Barta's bound for the XY model on a ring of 14 with third-neighbour bonds

For 14 spins 1/2, H = Σ (SᵢˣSⱼˣ + SᵢʸSⱼʸ) over 28 bonds: the path 1–2–…–14, 1–4, 1–12, 1–14, 2–5, 2–13, 3–6, 3–14, 4–7, 5–8, 6–9, 7–10, 8–11, 9–12, 10–13, 11–14. Bound the lowest energy E with total Sᶻ = 0, and the step from E to the lowest energy with Sᶻ = 1.

Bounds are rounded outwards (lower ones down, upper ones up) unless marked “about”, and the stars' minima are rounded down. Errors and the step's range come from the printed bounds.

Rotating the sublattice {1,3,5,7,9,11,13} by π about z (Marshall) makes every exchange element −1/2, so E ≥ min Hψ/ψ for any ψ > 0 on the 3432 configurations with 7 spins down. If a counts antiparallel bonds, ψ = 1 has Hψ/ψ = −0.5a. As a is at most 28 and averages 28×2×7×7/(14×13) = 196/13, −14 ≤ E ≤ −7.538.

Take ψ = tᵃ with t = 1.1. Exchanging an antiparallel bond's spins adds −½t^(the change in a) to the diagonal energy. The worst configuration at each a:
a | configurations | down spins of the worst | Hψ/ψ
28 | 2 | {1,3,5,7,9,11,13} | −½(28t⁻⁶) ≥ −7.903
22 | 56 | {1,2,4,6,8,10,12} | −½(t⁶ + 5t⁻² + 8t⁻⁴ + 8t⁻⁶) ≥ −7.942
20 | 126 | {1,2,4,6,8,10,11} | −½(4t² + 2 + 4t⁻² + 8t⁻⁴ + 2t⁻⁶) ≥ −8.370
18 | 420 | {1,2,3,6,8,10,11} | −½(3t² + 6 + 9t⁻²) ≥ −8.535
16 | 1106 | {1,2,3,7,8,10,11} | −½(8t² + 4 + 4t⁻²) ≥ −8.493
14 | 1120 | {1,2,4,5,8,10,11} | −½(t⁶ + 8t² + 4 + t⁻²) ≥ −8.140
12 | 504 | {1,2,4,5,8,9,12} | −½(t⁶ + 2t⁴ + 9t²) ≥ −7.795
10 | 84 | {1…5,7,8} | −½(t⁶ + 4t⁴ + 3t² + 2) ≥ −6.629
8 | 14 | {1…7} | −½(2t⁶ + 4t⁴ + 2t²) ≥ −5.910
So E ≥ −8.535. Raising t worsens the row a = 16, and lowering it a = 18. Numerically, those values of a hold 36% and 22% of the true state's weight.

For comparison, a star of d bonds with Sᶻ = m has its lowest level at −Δ/4 − ½√((d+1)²/4 + (Δ² − 1)m²) if |m| ≤ (d − 1)/2, where Δ = 0 is the zz coupling. Its polarized states, at Δd/4, lie higher. H is the sum of the stars of 4 bonds around {1,3,5,7,9,11,13}, with the minima −½√(2.5² − 1×0.5²), so E ≥ −7×1.225 = −8.575.

The eigenvector certifies −7.92384 ≤ E ≤ −7.92383. Barta's and Rayleigh's bounds, each optimized, with parameters counted after symmetry and errors relative to that upper end:
  tᵃ (1 parameter): −8.519 (7.5%) and −7.877 (0.59%)
  a factor per bond (2 parameters): −8.434 (6.4%) and −7.877 (0.59%)
  + pairs at distance 2 (5 parameters): −8.097 (2.2%) and −7.9209 (0.037%)
  + all pairs (6 parameters): −8.056 (1.7%) and −7.9212 (0.033%)
Rayleigh's best t is about 1.115, and at its unrounded value Barta's bound is about −8.58.

With 6 spins down, such functions give [−7.874, −7.7464]. So by them alone the step lies between −7.874 + 7.9212 = 0.0472 and −7.7464 + 8.056 = 0.3096. That sector's eigenvector certifies [−7.74836, −7.74835], and the two eigenvectors narrow the difference to [0.17547, 0.17549].